A waveguide of width 4 with two bulges

x | 0 | 4 | 6 | 9 | 11 | 15 | 21 | 23 | 24 | 26 | 27
ceiling | 4 | 0 | 0 | −1 | 1 | 3 | 2 | 2 | 0 | 0 | 0
floor | 0 | −2 | −4 | −5 | −4 | −5 | −4 | −5 | −6 | −5 | −4

Two hard walls run straight between these heights, and level beyond them. Bound the eigenvalues λₙ of −∇² below the continuum.

Bounds are rounded outwards (lower ones down, upper ones up), and all levels with the potential V are rounded down. Gaps and percentages come from the printed numbers.

The continuum's edge is π²/16 = 0.6168503. A cross-section of width w costs at least V = π²/w², so the lowest level of −f″ + Vf is a lower bound. Trial states f(x) times the local transverse ground state instead see W = V + (π²(a² + ab + b²)/3 + (a − b)²/4)/w², where a and b are the floor's and ceiling's slopes. So every level of −f″ + Wf is an upper bound (Born–Huang).

x | w | a, b | Ww²
0 to 4 | 4 to 2 | −1/2, −1 | 19π²/12 + 1/16 = 15.69
4 to 6 | 2 to 4 | −1, 0 | 4π²/3 + 1/4 = 13.41
6 to 9 | 4 | −1/3, −1/3 | 10π²/9 = 10.97
9 to 11 | 4 to 5 | 1/2, 1 | 19π²/12 + 1/16 = 15.69
11 to 15 | 5 to 8 | −1/4, 1/2 | 17π²/16 + 9/64 = 10.63
15 to 21 | 8 to 6 | 1/6, −1/6 | 109π²/108 + 1/36 = 9.989
21 to 23 | 6 to 7 | −1/2, 0 | 13π²/12 + 1/16 = 10.75
23 to 24 | 7 to 6 | −1, −2 | 10π²/3 + 1/4 = 33.15
24 to 26 | 6 to 5 | 1/2, 0 | 13π²/12 + 1/16 = 10.75
26 to 27 | 5 to 4 | 1, 0 | 4π²/3 + 1/4 = 13.41

At the energy edge − κ², the solution that decays on the left starts with f′/f = κ. By Sturm, a level lies lower exactly if f has a node or ends with f′/f < −κ. In unit steps, integrate with each step's least V at κ = 0.63, and with its largest W at κ = 0.58. The integration carries unrounded values.

to x | w there | least V | f′/f | largest W | f′/f
1 | 7/2 | 0.617 | 0.630 | 1.281 | 0.931
2 | 3 | 0.806 | 0.734 | 1.743 | 1.182
3 | 5/2 | 1.097 | 0.902 | 2.510 | 1.476
4 | 2 | 1.579 | 1.137 | 3.922 | 1.898
5 | 3 | 1.097 | 0.965 | 3.352 | 1.757
6 | 4 | 0.617 | 0.710 | 1.490 | 1.157
7 | 4 | 0.617 | 0.652 | 0.685 | 0.749
8 | 4 | 0.617 | 0.636 | 0.685 | 0.666
9 | 4 | 0.617 | 0.632 | 0.685 | 0.645
10 | 9/2 | 0.487 | 0.555 | 0.981 | 0.797
11 | 5 | 0.395 | 0.472 | 0.775 | 0.725
12 | 23/4 | 0.299 | 0.376 | 0.425 | 0.510
13 | 13/2 | 0.234 | 0.283 | 0.321 | 0.366
14 | 29/4 | 0.188 | 0.195 | 0.252 | 0.246
15 | 8 | 0.154 | 0.107 | 0.202 | 0.132
16 | 23/3 | 0.154 | 0.035 | 0.170 | 0.015
17 | 22/3 | 0.168 | −0.017 | 0.186 | −0.081
18 | 7 | 0.184 | −0.055 | 0.204 | −0.174
19 | 20/3 | 0.201 | −0.078 | 0.225 | −0.281
20 | 19/3 | 0.222 | −0.082 | 0.249 | −0.437
21 | 6 | 0.246 | −0.061 | 0.277 | −0.781
22 | 13/2 | 0.234 | −0.050 | 0.299 | −3.414
23 | 7 | 0.201 | −0.073 | 0.255 | node
24 | 6 | 0.201 | −0.099 | 0.921 | –
25 | 11/2 | 0.274 | −0.050 | 0.356 | –
26 | 5 | 0.326 | 0.055 | 0.430 | –
27 | 4 | 0.395 | 0.210 | 0.838 | –

The first ends above −0.63 with no node, so no level is below 0.2199. The second has a node, so λ₁ ≤ 0.2805. These and finer steps give these levels, where with V only the first is a bound:

step | levels with V | with W
1 | 0.2260, 0.3256, 0.4598, 0.5987 | 0.2692, 0.4401, 0.61416
1/4 | 0.2360, 0.3419, 0.4795, 0.61512 | 0.2573, 0.4183, 0.5834
1/32 | 0.2391, 0.3471, 0.4858 | 0.2540, 0.4124, 0.5743

Cutting off a lead 1.5 widths down with a Robin wall of coefficient κ leaves a tail that costs at least its threshold minus κ². So λₙ is at least the smaller of that and the cut region's n-th level, which finite elements bound by Lehmann–Goerisch. The same functions, with tails that decay at the rate κ, give upper bounds. Binding is the edge minus the upper bound.

n | κ | lower | upper | binding/edge | gap/binding
1 | 0.6055 | 0.250031 | 0.250032 | 59.5% | 0.00027%
2 | 0.4773 | 0.388943 | 0.388946 | 36.9% | 0.0013%
3 | 0.3046 | 0.524033 | 0.524037 | 15.0% | 0.0043%

Neumann cuts at x = 0 and 27 leave level 4 at or above 0.6573, so exactly three levels lie below the edge. Of the binding energies of the first three, in steps of 1/32, V gives 103%, 118% and 141%, and W gives 99%, 90% and 46%.